Three qubits, and one mode with transverse coupling

With Pauli matrices X, Y, Z and an untruncated oscillator a, in units of a's quantum,
H = 0.25(Z₁ + Z₂ + Z₃) + a†a + 0.4(X₁ + X₂ + X₃)(a + a†).
Bound the ground energy E from below, by sums of squares and by constraints on the ground state's moments.

Bounds are rounded outwards (lower ones down, upper ones up). Gaps and percentages come from the printed numbers, unless stated otherwise.

H is real and commutes with Z₁Z₂Z₃(−1)^(a†a) and permutations of the qubits. A Ritz state with up to 16 quanta gives E ≤ −1.5623341, which is S ≈ 0.812 below the uncoupled level at −0.750. Dropping the square A†A with A = 0.4(X₁ + X₂ + X₃) + a leaves −0.48 + 0.25(Z₁ + Z₂ + Z₃) − 0.32(X₁X₂ + X₁X₃ + X₂X₃), so E ≥ −1.6328, a gap of 0.087 S.

Any other squares A†A may be dropped too, if what remains acts on the qubits alone. Letting A combine a, a† and qubit operators of the same symmetry gives −1.5748, closing 82% of that gap. Further terms in A, the best pair first, with the runners-up in brackets:
(X₁X₂a + X₁X₃a + X₂X₃a) and (X₁X₂a† + X₁X₃a† + X₂X₃a†): −1.5634, 98% closed (in their place, the pair with (Z₁Z₂a + Z₁Z₃a + Z₂Z₃a) would reach about −1.5690 and that with (Y₁Y₂a + Y₁Y₃a + Y₂Y₃a) −1.5715).
Z₁Z₂Z₃a and Z₁Z₂Z₃a†: −1.56298, 99% closed (in their place, the pair with (Y₁Y₂Z₃a + Y₁Z₂Y₃a + Z₁Y₂Y₃a) would reach about −1.56302 and that with (Z₁Z₂a + Z₁Z₃a + Z₂Z₃a) −1.56325).
(X₁X₂Z₃a + X₁Z₂X₃a + Z₁X₂X₃a) and (X₁X₂Z₃a† + X₁Z₂X₃a† + Z₁X₂X₃a†): −1.56268, 99.5% closed (in their place, the pair with (Z₁a + Z₂a + Z₃a) would reach about −1.56277 and that with (Y₁Y₂a + Y₁Y₃a + Y₂Y₃a) −1.56287).
(i(X₁Y₂a + Y₁X₂a + X₁Y₃a + Y₁X₃a + X₂Y₃a + Y₂X₃a)) and (i(X₁Y₂a† + Y₁X₂a† + X₁Y₃a† + Y₁X₃a† + X₂Y₃a† + Y₂X₃a†)): −1.562426, 99.9% closed (in their place, the pair with (Z₁a + Z₂a + Z₃a) would reach about −1.562446 and that with (Y₁Y₂Z₃a + Y₁Z₂Y₃a + Z₁Y₂Y₃a) −1.562445).

Allowing every A that is linear in the oscillator is the same as minimizing ⟨H⟩ over moments of degree 2 with all ⟨A†A⟩ ≥ 0, and gives −1.562426. An eigenstate also has ⟨[H, O]⟩ = 0, which that optimum violates. Of the most violated cases, these four gain most, with shares from unrounded bounds:
[H, X₁Z₂a] = −0.4Z₂ − 0.4iX₁Y₂ − 0.4X₁Z₂X₃ − X₁Z₂a + 0.5iY₁Z₂a − 0.8i(X₁Y₂a² + X₁Y₂a†a) has the mean 0.0017. Imposed alone, it closes 4.0% of what is left.
[H, X₁Y₂Y₃a] = −0.4Y₂Y₃ + 0.4i(X₁Y₂Z₃ + X₁Z₂Y₃) − 0.5i(X₁X₂Y₃a + X₁Y₂X₃a − Y₁Y₂Y₃a) − X₁Y₂Y₃a + 0.8i(X₁Y₂Z₃a² + X₁Y₂Z₃a†a + X₁Z₂Y₃a² + X₁Z₂Y₃a†a) has the mean 0.0018. Imposed alone, it closes 2.2% of what is left.
[H, X₁Z₂Z₃a] = −0.4Z₂Z₃ − 0.4i(X₁Y₂Z₃ + X₁Z₂Y₃) − X₁Z₂Z₃a + 0.5iY₁Z₂Z₃a − 0.8i(X₁Y₂Z₃a² + X₁Y₂Z₃a†a + X₁Z₂Y₃a² + X₁Z₂Y₃a†a) has the mean −0.0016. Imposed alone, it closes 1.7% of what is left.
[H, X₁X₂a²] = −0.8(X₁a + X₂a) − 0.8X₁X₂X₃a − 2X₁X₂a² + 0.5i(X₁Y₂a² + Y₁X₂a²) has the mean −0.0033. Imposed alone, it closes 1.3% of what is left.
A ground state has ⟨O†[H, O]⟩ ≥ 0 as well, since O cannot lower its energy. One case limits the fourth moment:
O = a²: ⟨0.8(X₁a†²a + X₂a†²a + X₃a†²a) + 2a†²a²⟩ ≤ 0.

In the table O runs over the products whose commutator fits the degree, and ⟨Oᵢ†[H, Oⱼ]⟩ is a positive matrix. A row keeps the bound from a subset of its constraints if that came out higher.
constraints | moments | lower bound | gap/S | time
degree 2: squares | 35 | −1.562426 | 1.1e-4 | 20 ms
and [H, O] | 35 | −1.562372 | 4.7e-5 | 20 ms
and O†[H, O] | 35 | −1.562372* | 4.7e-5 | 0.1 s
degree 4: squares alone | 83 | −1.562426 | 1.1e-4 | 80 ms
and O†[H, O] for O = a² | 83 | −1.5623439 | 1.2e-5 | 80 ms
and [H, O] | 83 | −1.5623377 | 4.4e-6 | 80 ms
and O†[H, O] | 83 | −1.5623377* | 4.4e-6 | 1 s
*Proved, but the solver was too inaccurate to tell whether these constraints give more.
Squares of degree 4 alone gain nothing, as their quartic terms cannot cancel. The solver's residuals are bounded with the ground state's ‖aᵏψ‖ ≤ 1.2ᵏ, which follows from taking those powers for O. Maximizing ⟨H⟩ under the last row's constraints gives E ≤ −1.56178 with no trial state.

With ⟨H⟩ held below the Ritz bound, the sixth row encloses these moments of the equal mixture of ground states:
moment | first row's optimum (uncertified) | proved
⟨Z₁⟩ | −0.340 | [−0.3395, −0.3393]
⟨X₁a⟩ | −1.065 | [−1.0647, −1.0645]
⟨a²⟩ | 1.278 | [1.2774, 1.2776]
⟨a†a⟩ | 1.248 | [1.2471, 1.2473]